A sum of squares for the transverse-field Ising model on two squares that share a corner

Each site has a spin ½ with Pauli matrices X, Y, Z, and a string is a product of these. Enclose the lowest eigenvalue E₀ of
  (a) H = −Z₁Z₂ − Z₁Z₃ − Z₂Z₄ − Z₃Z₄ − Z₄Z₅ − Z₄Z₆ − Z₅Z₇ − Z₆Z₇ − 2X₁ − 2X₂ − 2X₃ − 2X₄ − 2X₅ − 2X₆ − 2X₇
  (b) H = 4Z₁Z₂ + 2Z₁Z₃ + 2Z₂Z₄ + 4Z₃Z₄ + 2Z₄Z₅ + 4Z₄Z₆ + 4Z₅Z₇ + 2Z₆Z₇ − 3X₁ − X₂ − X₃ − X₄ − X₅ − X₆ − 3X₇

Bounds are rounded outwards (lower ones down, upper ones up). Unless stated otherwise, percentages come from the rounded numbers as printed.

(a) Giving each term its own lowest eigenvalue, E₀ ≥ −22. The aim is to write the energy as a constant plus squares A†A, whose means cannot be negative. H is unchanged by the site permutations (1 7)(2 5 3 6) and (2 3). Average the ground state over the group that these generate, and write ≃ between operators that then have equal means. Then H ≃ −4Z₁Z₂ − 4Z₂Z₄ − 4X₁ − 8X₂ − 2X₄. In A†A, two strings with real coefficients leave a cross term only if they commute, and a relative factor i reverses that. Take
  A₁ = 7 − 2Z₂Z₄ − 4Z₃Z₄ − 3Z₄Z₅ + 3Z₄Z₆ − 6X₄ − 3iZ₄Y₆
    A₁†A₁ = 132 − 28Z₂Z₄ − 56Z₃Z₄ − 42Z₄Z₅ + 42Z₄Z₆ − 84X₄ + 16Z₂Z₃ + 12Z₂Z₅ − 12Z₂Z₆ + 24Z₃Z₅ − 24Z₃Z₆ − 18Z₅Z₆ − 18X₆ + 36Y₄Y₆ ≃ 132 − 84Z₂Z₄ − 84X₄ − 2Z₂Z₃ − 18X₂ + 36Y₂Y₄
  A₂ = 6 − Z₅Z₇ − Z₆Z₇ − 5X₇ − Z₄Z₇
    A₂² = 64 − 12Z₅Z₇ − 12Z₆Z₇ − 60X₇ − 12Z₄Z₇ + 2Z₅Z₆ + 2Z₄Z₅ + 2Z₄Z₆ ≃ 64 − 24Z₁Z₂ − 60X₁ − 12Z₁Z₄ + 2Z₂Z₃ + 4Z₂Z₄
  A₃ = 3Z₄ − 10Z₅ + 3Z₇ − iY₄ + 9iY₅
    A₃†A₃ = 200 − 60Z₄Z₅ + 18Z₄Z₇ − 6X₄ − 60Z₅Z₇ − 180X₅ − 18Y₄Y₅ ≃ 200 − 60Z₂Z₄ + 18Z₁Z₄ − 6X₄ − 60Z₁Z₂ − 180X₂ − 18Y₂Y₄
Let W = A₁†A₁ + 3A₂² + 2A₃†A₃, and compare it with the energy term by term:
operator | coefficient in W | in 48H
Z₁Z₂ | 3·(−24) + 2·(−60) = −192 | −192
Z₂Z₄ | −84 + 3·4 + 2·(−60) = −192 | −192
X₁ | 3·(−60) = −180 | −192
X₂ | −18 + 2·(−180) = −378 | −384
X₄ | −84 + 2·(−6) = −96 | −96
Z₂Z₃ | −2 + 3·2 = 4 | 0
Y₂Y₄ | 36 + 2·(−18) = 0 | 0
Z₁Z₄ | 3·(−12) + 2·18 = 0 | 0
1 | 132 + 3·64 + 2·200 = 724 | 0
So 48H ≃ W − 724 − 12X₁ − 6X₂ − 4Z₂Z₃. As ⟨W⟩ ≥ 0 and no string's mean exceeds 1 in size, E₀ ≥ (−724 − 12 − 6 − 4)/48 = −373/24 ≥ −15.5417.

For an upper bound, take these blocks side by side (unnormalized, with Z = 1 on ↑):
  3|↑⟩ + 2|↓⟩ on site 1, with ⟨X₁⟩ = 12/13, ⟨Z₁⟩ = 5/13
  5|↑↑↑⟩ + 2|↑↑↓⟩ + 3|↑↓↑⟩ + 2|↑↓↓⟩ + 3|↓↑↑⟩ + 2|↓↑↓⟩ + 2|↓↓↑⟩ + 2|↓↓↓⟩ on sites 2, 3 and 4, with ⟨X₂⟩ = ⟨X₃⟩ = 58/63, ⟨Z₂⟩ = ⟨Z₃⟩ = ⟨Z₂Z₄⟩ = ⟨Z₃Z₄⟩ = 1/3, ⟨X₄⟩ = 52/63, ⟨Z₄⟩ = 31/63
  5|↑↑↑⟩ + 3|↑↑↓⟩ + 3|↑↓↑⟩ + 3|↑↓↓⟩ + 3|↓↑↑⟩ + 3|↓↑↓⟩ + 2|↓↓↑⟩ + 3|↓↓↓⟩ on sites 5, 6 and 7, with ⟨X₅⟩ = ⟨X₆⟩ = ⟨X₇⟩ = 78/83, ⟨Z₅⟩ = ⟨Z₆⟩ = ⟨Z₅Z₇⟩ = ⟨Z₆Z₇⟩ = 21/83
A term's mean is the product of its parts' means in the blocks. This gives ⟨H⟩ = −(5/13)·(1/3) − (5/13)·(1/3) − 1/3 − 1/3 − (31/63)·(21/83) − (31/63)·(21/83) − 21/83 − 21/83 − 2·(12/13) − 2·(58/63) − 2·(58/63) − 2·(52/63) − 2·(78/83) − 2·(78/83) − 2·(78/83) ≤ −14.4961.

Hence −15.5417 ≤ E₀ ≤ −14.4961, a gap of 7.2% of the trial energy's depth below the spectrum's mean (at 0). Numerically (uncertified) E₀ ≈ −15.1142, so the upper bound has 59% of the slack. Of the unrounded lower bound's slack in the ground state, in shares rounded to add up, the squares in turn hold 52%, 13%, 12%, and the leftover terms 23%.

(b) Term by term, E₀ ≥ −35. H is unchanged by the site permutation (1 7)(2 5)(3 6). Average the ground state over the group that this generates, and write ≃ between operators that then have equal means. Then H ≃ 8Z₁Z₂ + 4Z₁Z₃ + 4Z₂Z₄ + 8Z₃Z₄ − 6X₁ − 2X₂ − 2X₃ − X₄. Take
  A₁ = 8 − 3X₂ − iY₃Z₄ + iZ₃Y₄ − 8Z₂Z₃
    A₁†A₁ = 139 − 48X₂ − 128Z₂Z₃ − 2X₃X₄ + 16Z₂X₃Z₄
  A₂ = 12 + 4Z₂Z₄ + 8Z₃Z₄ − 2X₃ − X₄
    A₂² = 229 + 96Z₂Z₄ + 192Z₃Z₄ − 48X₃ − 24X₄ + 64Z₂Z₃ − 16Z₂X₃Z₄ + 4X₃X₄
  A₃ = 4Z₅ + 2Z₆ + 6Z₇ − 3iY₇
    A₃†A₃ = 65 + 16Z₅Z₆ + 48Z₅Z₇ + 24Z₆Z₇ − 36X₇ ≃ 65 + 16Z₂Z₃ + 48Z₁Z₂ + 24Z₁Z₃ − 36X₁
Let W = A₁†A₁ + A₂² + 4A₃†A₃:
operator | in W | in 24H
Z₁Z₂ | 4·48 = 192 | 192
Z₁Z₃ | 4·24 = 96 | 96
Z₂Z₄ | 96 | 96
Z₃Z₄ | 192 | 192
X₁ | 4·(−36) = −144 | −144
X₂ | −48 | −48
X₃ | −48 | −48
X₄ | −24 | −24
Z₂Z₃ | −128 + 64 + 4·16 = 0 | 0
X₃X₄ | −2 + 4 = 2 | 0
Z₂X₃Z₄ | 16 − 16 = 0 | 0
1 | 139 + 229 + 4·65 = 628 | 0
So 24H ≃ W − 628 − 2X₃X₄. Thus E₀ ≥ (−628 − 2)/24 = −105/4 = −26.25.

For an upper bound, take these blocks side by side:
  |↑↑⟩ + 4|↓↑⟩ on sites 1 and 2, with ⟨X₁⟩ = 8/17, ⟨Z₁⟩ = ⟨Z₁Z₂⟩ = −15/17, ⟨X₂⟩ = 0, ⟨Z₂⟩ = 1
  7|↑↓↑⟩ + |↑↓↓⟩ + |↓↓↑⟩ on sites 3, 4 and 6, with ⟨X₃⟩ = ⟨X₆⟩ = 14/51, ⟨Z₃⟩ = ⟨Z₆⟩ = 49/51, ⟨X₄⟩ = 0, ⟨Z₄⟩ = −1, ⟨Z₃Z₄⟩ = ⟨Z₄Z₆⟩ = −49/51
  |↑↑⟩ + 4|↑↓⟩ on sites 5 and 7, with ⟨X₅⟩ = 0, ⟨Z₅⟩ = 1, ⟨X₇⟩ = 8/17, ⟨Z₇⟩ = ⟨Z₅Z₇⟩ = −15/17
This gives ⟨H⟩ = 4·(−15/17) + 2·(−15/17)·(49/51) + 2·(−1) + 4·(−49/51) + 2·(−1) + 4·(−49/51) + 4·(−15/17) + 2·(49/51)·(−15/17) − 3·(8/17) − 14/51 − 14/51 − 3·(8/17) = −7372/289 ≤ −25.5086.

Hence −26.25 ≤ E₀ ≤ −25.5086, a gap of 2.9% of the trial energy's depth below the spectrum's mean (at 0). Numerically E₀ ≈ −25.8351, so the lower bound has 56% of the slack. The squares hold 35%, 11%, 34%, and the leftover terms 20%.